Barta's bound for the XXZ model on a cuboctahedron with capped squares

For 18 spins 1/2, H = Σ (−SᵢˣSⱼˣ − SᵢʸSⱼʸ + 2 SᵢᶻSⱼᶻ) over 48 bonds: the path 1–2–…–18, 1–6, 1–13, 1–17, 2–4, 2–6, 2–16, 2–17, 3–9, 3–16, 4–6, 4–8, 4–9, 5–7, 5–8, 6–13, 7–11, 7–12, 7–13, 8–10, 8–11, 9–15, 9–16, 10–15, 11–14, 11–15, 12–14, 13–17, 14–17, 14–18, 15–18, 16–18. Bound the lowest energy E with total Sᶻ = 0, and the step from E to the lowest energy with Sᶻ = 1.

Bounds are rounded outwards (lower ones down, upper ones up) unless marked “about”, and the stars' minima are rounded down. Errors and the step's range come from the printed bounds.

Every exchange element is −1/2, though the graph has odd loops, so E ≥ min Hψ/ψ for any ψ > 0 on the 48,620 configurations with 9 spins down. If a counts antiparallel bonds, ψ = 1 has Hψ/ψ = 24 − 1.5a. As a is at most 32 and averages 48×2×9×9/(18×17) = 432/17, −24 ≤ E ≤ −14.117.

Take ψ = tᵃ with t = 1.25. Exchanging an antiparallel bond's spins adds −½t^(the change in a) to the diagonal energy. The worst configuration at each a:
a | configurations | down spins of the worst | Hψ/ψ
32 | 480 | {1,2,5,7,9,10,12,14,16} | −8 − ½(6 + 22t⁻² + 4t⁻⁴) ≥ −18.860
30 | 4328 | {1,2,5,8,9,12,14,15,16} | −6 − ½(18 + 12t⁻²) ≥ −18.840
28 | 10,728 | {1,2,4,5,9,11,12,14,15} | −4 − ½(8t² + 12 + 8t⁻²) ≥ −18.810
26 | 13,152 | {1,2,3,5,6,10,11,14,15} | −2 − ½(14t² + 10 + 2t⁻²) ≥ −18.578
24 | 10,328 | {1,2,3,4,6,10,11,14,15} | −½(4t⁴ + 12t² + 8) ≥ −18.258
22 | 5880 | {1,2,3,4,6,7,10,11,12} | 2 − ½(2t⁶ + 5t⁴ + 5t² + 9 + t⁻²) ≥ −16.645
20 | 2316 | {1,2,3,4,8…12} | 4 − ½(10t⁴ + 8t² + 2) ≥ −15.458
18 | 1024 | {1,2,3,4,6,8,9,10,11} | 6 − ½(t⁶ + 11t⁴ + 3t² + 3) ≥ −13.179
16 | 312 | {1,2,4…8,10,11} | 8 − ½(4t⁶ + 8t⁴ + 4t²) ≥ −12.521
14 | 72 | {1…6,8,9,10} | 10 − ½(4t⁶ + 10t⁴) ≥ −9.837
So E ≥ −18.860. Raising t worsens the row a = 28, and lowering it a = 32. Numerically, those values of a hold 32% and 13% of the true state's weight.

For comparison, a star of d bonds with Sᶻ = m has its lowest level at −Δ/4 − ½√((d+1)²/4 + (Δ² − 1)m²) if |m| ≤ (d − 1)/2, where Δ = 2 is the zz coupling. Its polarized states, at Δd/4, lie higher. H is half the sum of the stars of 4 and 6 bonds around every site, with the minima −0.5 − ½√(2.5² + 3×1.5²) and −0.5 − ½√(3.5² + 3×2.5²), so E ≥ ½(−6×2.303 − 12×3.284) = −26.613.

The eigenvector certifies −17.43781 ≤ E ≤ −17.43780. Barta's and Rayleigh's bounds, each optimized, with parameters counted after symmetry and errors relative to that upper end:
  tᵃ (1 parameter, 0.2 s): −18.825 (8.0%) and −17.317 (0.69%)
  a factor per bond (2 parameters, 0.2 s): −18.694 (7.2%) and −17.353 (0.49%)
  + pairs at distance 2 (6 parameters, 0.3 s): −18.274 (4.8%) and −17.421 (0.096%)
  + all pairs (7 parameters, 0.1 s): −18.262 (4.7%) and −17.426 (0.068%)
Rayleigh's best t is about 1.335, and at its unrounded value Barta's bound is about −21.0.

With 8 spins down, such functions give [−17.921, −16.989]. So by them alone the step lies between −17.921 + 17.426 = −0.495 and −16.989 + 18.262 = 1.273, which doesn't even show its sign. That sector's eigenvector certifies [−17.01084, −17.01083], and the two eigenvectors narrow the difference to [0.42696, 0.42698].